A donor off centre in a square quantum well in a magnetic field

An electron between hard walls at z = 0 and 1 has H = ½(p + A)² − 1/r, with r measured from z = 0.25 on the axis, and A = 2.5(−y, x), in effective atomic units. In the continuum, enclose E, the lowest level with L_z = 0, measured from ½π² + 2.5.

Bounds are rounded outwards (lower ones down, upper ones up), with the costs Δ rounded down, and θ and the lowest K up. Percentages come from the printed bounds, and the one after “at most” is rounded up.

With ρ the distance in the plane, 1/r ≤ 1/ρ, and dropping the diamagnetic term gives the two-dimensional level n = 1/2, E ≥ −2 − 2.5, the last term being B(L_z − 1)/2.

Subband n is sin(nπz). The next six subbands, 2, 3, 4, 5, 6 and 7, cost 3, 8, 15, 24, 35 and 48 times ½π² more than the lowest, or at least Δ = 14.8, 39.4, 74, 118, 172 and 236. Hydrogen's ground state and the diamagnetic inequality give ⟨1/r⟩ ≤ √(2⟨K⟩) for the whole kinetic energy K. The ratio of that bound to K's excess over the threshold falls as K grows. So in the higher subbands it is greatest at their lowest K, about 22.3, where it's √44.6/14.8 ≤ θ = 0.46. So 0.54Δ is left after the attraction. Let V(ρ) be the elements of 1/r from the lowest subband, with V₁ the diagonal one. Keeping that subband alone, the planar well of depth V₁ bounds E from above. Completing a square with each higher subband's remaining cost gives the deeper well W = V₁ + ΣV²/(0.54Δ), which bounds it from below. The table shows three of the V. Its W sums five, unrounded, and charges the rest of the variance to the sixth Δ.
ρ | 1/ρ | V₁ | V to 2 | V to 3 | V to 4 | variance of 1/r | W | 0.78/ρ − 0.29 + 3.125ρ²
0.04 | 25.0 | 6.39 | 4.5 | 1.7 | −0.65 | 33 | 9.22 | 19.2
0.06 | 16.7 | 5.59 | 3.5 | 1.1 | −0.57 | 17 | 7.22 | 12.7
0.09 | 11.1 | 4.78 | 2.5 | 0.55 | −0.45 | 7.9 | 5.62 | 8.40
0.1 | 10.0 | 4.58 | 2.3 | 0.45 | −0.42 | 6.3 | 5.27 | 7.54
0.2 | 5.00 | 3.26 | 1.0 | 0.0012 | −0.18 | 1.2 | 3.39 | 3.74
0.3 | 3.33 | 2.54 | 0.56 | −0.066 | −0.074 | 0.32 | 2.58 | 2.59
0.4 | 2.50 | 2.07 | 0.33 | −0.065 | −0.031 | 0.11 | 2.09 | 2.16
0.6 | 1.67 | 1.50 | 0.14 | −0.039 | −0.0048 | 0.020 | 1.51 | 2.14
0.8 | 1.25 | 1.17 | 0.067 | −0.023 | 1.1e-4 | 0.0051 | 1.17 | 2.69
1 | 1.00 | 0.958 | 0.038 | −0.014 | 9.1e-4 | 0.0016 | 0.958 | 3.62
The last column is proved to exceed W, so E ≥ −2.5 + 0.29 − 0.78²/(2·0.5²) ≥ −3.43. The mean squared separation along z is 1·(7/48 − 0.5/π²) ≈ 0.0952, so far out V₁ ≈ 1/ρ − 0.0476/ρ³.

Fine staircases put V₁'s level between −2.070 and −2.059, so E ≤ −2.059. All the V² add up to the variance of 1/r in the lowest subband, so W's sum can stop after a few terms, with the remainder charged to the next Δ:
terms | next Δ | lower | gap/binding | seconds
0 | 14.8 | −2.269 | 10% | 0.4
1 | 39.4 | −2.220 | 7.8% | 0.4
2 | 74 | −2.208 | 7.2% | 0.4
3 | 118 | −2.203 | 7.0% | 0.4
5 | 236 | −2.201 | 6.9% | 0.4
So one subband misses at most 6.9% of the binding energy, which is taken at the upper bound. The staircases' own error is 7.7% of the last gap.

The one-subband state has ⟨ρ⟩ ≈ 0.482 and ⟨V₁⟩ ≈ 2.18, and ⟨V²⟩/Δ is 0.92/14.8 ≈ 0.062 for 2, 0.079/39.4 ≈ 0.0020 for 3, 0.022/74 ≈ 3.0e-4 for 4, 0.10/118 ≈ 8.5e-4 for 5 and 0.094/172 ≈ 5.5e-4 for 6 (uncertified).

Scaling the whole geometry, with each E measured from its own subband:
width | θ | lower | upper | gap/binding
0.3 | 0.13 | −2.8640 | −2.8477 | 0.57%
0.6 | 0.27 | −2.4700 | −2.4205 | 2.0%
0.8 | 0.36 | −2.3059 | −2.2204 | 3.9%
1 | 0.46 | −2.201 | −2.059 | 6.9%
1.2 | 0.56 | −2.158 | −1.925 | 12%